Free energy of dense polymers with rings on the square lattice

Each edge of the infinite square lattice is empty (0) or carries a bond (1). A vertex has Boltzmann weight 1 with one bond or two bonds at a right angle; 3 with two bonds in line; and is otherwise forbidden. Bound κ = lim Z^(1/N), where Z sums these weights on a rectangle of N vertices, with the outgoing edges free. The free energy per vertex is −kT ln κ.

Bounds are rounded outwards (lower ones down, upper ones up). Gaps and percentages come from the printed numbers.

Let λₙ and μₙ be the growth factors of Z per row on an open strip and on a cylinder, with rows of n vertices. Building Z column by column instead uses a matrix S that is symmetric, because the weights are mirror symmetric. Rayleigh's principle for S, with half of a strip as trial vector, gives κ^(n−m) ≥ λₙ/λₘ for even m < n, and tr Sⁿ gives κⁿ ≤ μₙ for even n (Calkin–Wilf).

Each growth factor is the top eigenvalue of a transfer matrix T, in which a row stands for the n edges that lead to the next. Rows equivalent under spatial symmetry form one class. Entry (i, j) sums the weights of all rows of class j that can follow one of class i. Rows that are forbidden, or that nothing can follow, are left out.

With no vertices a row is one free edge, so λ₀ = 2.
Strip of 1, on 0, 1: T = [5 3; 3 3], so λ₁ = 4 + √10 ≈ 7.1623.
Strip of 2, on 00, 01, 11: T = [17 12 5; 6 8 6; 5 12 9] has the characteristic factor x² − 26x − 16, so λ₂ = 13 + √185 ≈ 26.601.
Cylinder of 2, joined both ways round, on 00, 01, 11: T = [11 4 3; 2 3 3; 3 6 9] has the characteristic factor x³ − 23x² + 124x − 72, so μ₂ ≈ 15.108.
Strip of 3, on 000, 001, 010, 011, 101, 111: T = [56 42 9 22 7 8; 21 19 11 23 3 9; 9 22 3 12 8 12; 11 23 6 21 9 18; 7 6 8 18 0 9; 8 18 12 36 9 27] maps (51, 27, 19, 25, 14, 30) to (5049, 2680, 1882, 2487, 1391, 2958), so 2958/30 ≤ λ₃ ≤ 2487/25. Numerically, λ₃ ≈ 99.105.
Cylinder of 3, on 000, 001, 011, 111: T = [36 21 15 4; 7 13 10 6; 5 10 12 9; 4 18 27 27] maps (28, 11, 11, 23) to (1496, 587, 589, 1228), so 587/11 ≤ μ₃ ≤ 589/11. Numerically, μ₃ ≈ 53.428.
Strip of 4, on 0000, 0001, 0010, 0011, 0101, 0110, 0111, 1001, 1011, 1111: T = [185 138 66 76 20 26 34 26 26 13; 69 65 48 64 16 17 31 15 24 15; 33 48 38 41 20 15 39 13 19 18; 38 64 41 49 24 30 63 18 24 27; 10 16 20 24 13 9 27 6 15 18; 26 34 30 60 18 9 36 13 36 36; 17 31 39 63 27 18 63 15 45 54; 26 30 26 36 12 13 30 9 18 18; 13 24 19 24 15 18 45 9 18 27; 13 30 36 54 36 36 108 18 54 81] maps (42, 22, 16, 21, 8, 16, 19, 12, 11, 23) to (15577, 8218, 5831, 7659, 3008, 5932, 6961, 4518, 4072, 8505), so 5831/16 ≤ λ₄ ≤ 4518/12. Numerically, λ₄ ≈ 369.49.
Cylinder of 4, on 0000, 0001, 0011, 0101, 0111, 1111: T = [119 92 72 4 28 7; 23 47 38 7 28 9; 18 38 46 6 36 18; 2 14 12 7 18 9; 7 28 36 9 45 27; 7 36 72 18 108 81] maps (46, 17, 18, 6, 16, 35) to (9051, 3346, 3544, 1191, 3165, 6901), so 9051/46 ≤ μ₄ ≤ 1191/6. Numerically, μ₄ ≈ 197.04.

Each eigenvalue lies between a Rayleigh quotient and the largest ratio (Tv)ᵢ/vᵢ of a positive vector (Collatz–Wielandt), and what follows uses those enclosures unrounded, or the exact values. The table skips some odd n, takes the best m, and gives the least gap so far in ln κ over the estimated entropy, Δ ≈ 0.77 per vertex.
n | m | κ ≥ | κ ≤ | gap/Δ | time
1 | 0 | 3.5811 | – | – | <0.01 s
2 | 0 | 3.6470 | 3.8869 | 8.3% | <0.01 s
3 | 2 | 3.7255 | – | 5.5% | <0.01 s
4 | 2 | 3.7269 | 3.7467 | 0.69% | <0.01 s
5 | 4 | 3.7294 | – | 0.60% | <0.01 s
6 | 4 | 3.7297 | 3.7337 | 0.14% | <0.01 s
8 | 6 | 3.73054 | 3.73149 | 0.033% | <0.01 s
10 | 8 | 3.73079 | 3.73105 | 0.0091% | 0.01 s
12 | 10 | 3.730872 | 3.730944 | 0.0025% | 0.04 s
14 | 12 | 3.730898 | 3.730920 | 0.00077% | 0.2 s
16 | 14 | 3.7309068 | 3.7309134 | 0.00023% | 0.9 s

In ln κ, the row n = 4 lies 0.14% of Δ below the best lower bound and 0.55% above the best upper one, whereas the naive λ₄^(1/4) = 4.384 lies 21% above the upper.

Altogether 1.3166513 ≤ ln κ ≤ 1.3166531. Averaging each vertex weight independently, like Pauling, gives κ ≈ 4 × 14/16 = 3.5000, whose logarithm lies 8.3% of Δ below the lower bound.